A spin-1 Coulomb problem with Rashba coupling, in an in-plane Zeeman field

In effective atomic units, H = ½p² + 1.5(S_xp_y − S_yp_x) − ½S_x − 1/r, with spin-1 matrices S. Enclose E, the lowest level with even parity under x → −x combined with 2S_x² − 1, in the 2D continuum.

Bounds are rounded outwards (lower ones down, upper ones up). Gaps and percentages come from the printed numbers.

Without the attraction, H₀ has the lowest band ½p² − √((1.5p_y − 0.5)² + (1.5p_x)²). At its minimum the spin lies along the field, and the energy is E₀ = −1.5²/2 − 0.5 = −1.625. Below, a label (m, spin) stands for its normalized projection on the mirror sector, so that m = 0 with +1 has the spinor (|+1⟩ + |−1⟩)/√2.

Absorbing the coupling into a matrix gauge field costs at most (2.25 + 2.25)/2, so the diamagnetic inequality gives E ≥ −2 − 2.25 − 0.5 = −4.75. Giving 0.285p² to the attraction puts its lowest level in this sector, n = 1/2, at −2/0.57. Then the band of H₀ − 0.285p² starts at −1.5²/0.86 − 0.5 = −134/43. Together, E ≥ −6.626. From above, the trial function e^(−λr) with n, m, spin = 1/2, 0, 0 has ⟨H⟩ = 0.5λ² − 2λ, and λ = 2 gives E ≤ −2.

To prove E ≥ ε, show that H − ε has no negative eigenvalue. For a share t of the kinetic energy, write H − ε = [t(p² + λ²)/2 − 1/r] + W. The bracket is diagonal in the Sturmians, which are Coulomb functions with the common exponent λ and ⟨1/r⟩ = 1. Its entries are tλn − 1, with n = radial nodes + |m| + ½, so only the first few are negative. If W ≥ 0, then W ≥ WP(PWP)⁻¹PW for any projector P (Aronszajn), and with P on a few Sturmians that leaves a finite matrix.

Now P takes all Sturmians with n ≤ N. The upper bound is Rayleigh–Ritz's in the same shells, with its own λ, and both are checked in interval arithmetic.
N | functions | λ | t | lower | upper | gap/binding | seconds, given λ
1/2 | 2 | 2.8 | 0.48 | −4.55 | −2.5 | 0.84 | 0.01
3/2 | 7 | 2.8 | 0.427 | −4.145 | −3.93 | 0.088 | 0.01
5/2 | 15 | 2.8 | 0.419 | −4.0847 | −4.060 | 0.010 | 0.01
9/2 | 40 | 2.8 | 0.418 | −4.076599 | −4.07632 | 1.1e-4 | 0.02
13/2 | 77 | 2.8 | 0.418 | −4.07650845 | −4.0765055 | 1.2e-6 | 0.02
19/2 | 155 | 2.8 | 0.41 | −4.0765075091 | −4.0765075059 | 1.3e-9 | 0.03
The binding energy obeys 2.4515075059 ≤ E₀ − E ≤ 2.4515075091, and relative gaps use its lower end. The earlier lower bounds fall short of the best upper one by 27% (diamagnetic inequality) and 104% (shared kinetic energy).

Keeping only the lowest angular momenta, at N = 9/2 and the same λ, with t searched afresh:
max abs(m) | its weight in ψ at N = 19/2 (uncertified) | lower | upper
0 | 0.72311 | −4.47 | −2.4
1 | 0.26756 | −4.101 | −4.032
2 | 0.00928 | −4.07668 | −4.07609
3 | 4.8e-5 | −4.076599 | −4.07632

The best Ritz function's moments (uncertified), with the first trial's in brackets, are ⟨1/r⟩ ≈ 4.34 (4.00), ⟨r⟩ ≈ 0.446 (0.500), ⟨S_xp_y − S_yp_x⟩ ≈ −2.03 (0) and ⟨S_x⟩ ≈ 0.769 (0).

Other levels, bounded the same way:
sector | level | lower | upper | level − E ≥ | ≤
odd mirror parity | 1 | −3.2777 | −3.2776 | 0.7988 | 0.7990

The sector's lowest level of H + gS_x is concave in g, and its slope is the mean ⟨S_x⟩. So the chords between lower bounds at ±g and E ≤ −4.0765075059 enclose that mean.
g | lower at g | lower at −g | mean ≥ | ≤
0.1 | −4.0025042581 | −4.1555624709 | 0.740 | 0.791
0.01 | −4.0688473926 | −4.0842173662 | 0.7660 | 0.7710
0.002 | −4.0749714450 | −4.0780455626 | 0.76803 | 0.76903